Entropy of a four-state model with anisotropic exclusions on the square lattice

Each site of the infinite square lattice is in one of the states a, b, c, d. Neighbours along x may not form the pairs bd, cc or dd, and neighbours along y may not form the pairs aa, ab, bc, cd or dd, in either order. All allowed configurations have weight 1. Bound κ = lim Z^(1/N), where Z sums these weights on a rectangle of N sites with free boundaries. The entropy per site is ln κ.

Bounds are rounded outwards (lower ones down, upper ones up). Gaps and percentages come from the printed numbers.

Let λₙ and μₙ be the growth factors of Z per row on an open strip and on a cylinder, with rows of n sites along x. Building Z column by column instead uses a matrix S that is symmetric, because the weights are mirror symmetric. Rayleigh's principle for S, with half of a strip as trial vector, gives κ^(n−m) ≥ λₙ/λₘ for odd m < n, and tr Sⁿ gives κⁿ ≤ μₙ for even n (Calkin–Wilf).

Each growth factor is the top eigenvalue of a transfer matrix T. Rows equivalent under spatial symmetry form one class, as do those joined by a slash, which continue alike. Entry (i, j) sums the weights of all rows of class j that can follow one of class i. Rows that are forbidden, or that nothing can follow, are left out.

Strip of 1, on a, b, c, d: T = [0 0 1 1; 0 1 0 1; 1 0 1 0; 1 1 0 0], so λ₁ = 2.
Strip of 2, on aa, ab, ac, ad, bb, bc, cd: T = [0 0 0 0 0 0 2; 0 0 0 0 0 1 1; 0 0 1 1 0 0 1; 0 0 1 1 0 1 0; 0 0 0 0 1 0 0; 0 1 0 1 0 1 1; 1 1 1 0 0 1 0] has the characteristic factor x⁵ − 3x⁴ − 5x³ + 14x² + 2x − 10, so λ₂ ≈ 3.2421. Closing it changes nothing, so μ₂ = λ₂.
Cylinder of 3, on aac/aad, abb, abc, acd, bbb, bbc: T = [0 0 0 2 0 0; 0 0 0 0 0 1; 0 0 1 1 0 0; 2 0 1 1 0 0; 0 0 0 0 1 0; 0 1 0 0 0 1] has the characteristic factor x³ − 2x² − 4x + 4, so μ₃ ≈ 2.9032.

Each eigenvalue lies between a Rayleigh quotient and the largest ratio (Tv)ᵢ/vᵢ of a positive vector (Collatz–Wielandt), and what follows uses those enclosures unrounded, or the exact values. The table takes the best m, and gives the least gap so far in ln κ over the entropy, Δ ≈ 0.538 per site. The time at n = 5 includes finding μ₅.
n | m | κ ≥ | κ ≤ | gap/Δ | time
2 | 1 | 1.6210 | 1.8006 | 20% | <0.01 s
3 | 1 | 1.6575 | – | 15% | <0.01 s
4 | 1 | 1.6550 | 1.7202 | 6.9% | <0.01 s
5 | 3 | 1.6995 | – | 2.3% | 0.02 s
6 | 3 | 1.6807 | 1.7132 | 1.5% | 0.09 s
7 | 5 | 1.7100 | – | 0.35% | 0.1 s
8 | 3 | 1.69091 | 1.71200 | 0.22% | 3 s
9 | 7 | 1.71150 | – | 0.054% | 2 s

Parity matters here: λ₅/λ₄ = 1.751 exceeds κ and μ₃^(1/3) = 1.427 is below κ. The trial vector may also weight the states a, b, c, d along each side of the strip: (4, 2, 4, 1) lifts √(λ₃/λ₁) from 1.6575 to 1.7108, and (1, 1, 1, 0) lifts √(λ₅/λ₃) from 1.69953 to 1.71156. Strips and cylinders with rows along y give 1.689 ≤ κ ≤ 1.736 up to n = 6.

Altogether 1.71156 ≤ κ ≤ 1.71200, so 0.53740 ≤ ln κ ≤ 0.53767. Averaging each interaction independently, like Pauling, gives κ ≈ 4 × 3/4 × 1/2 = 1.5000, whose logarithm lies 25% of Δ below the lower bound.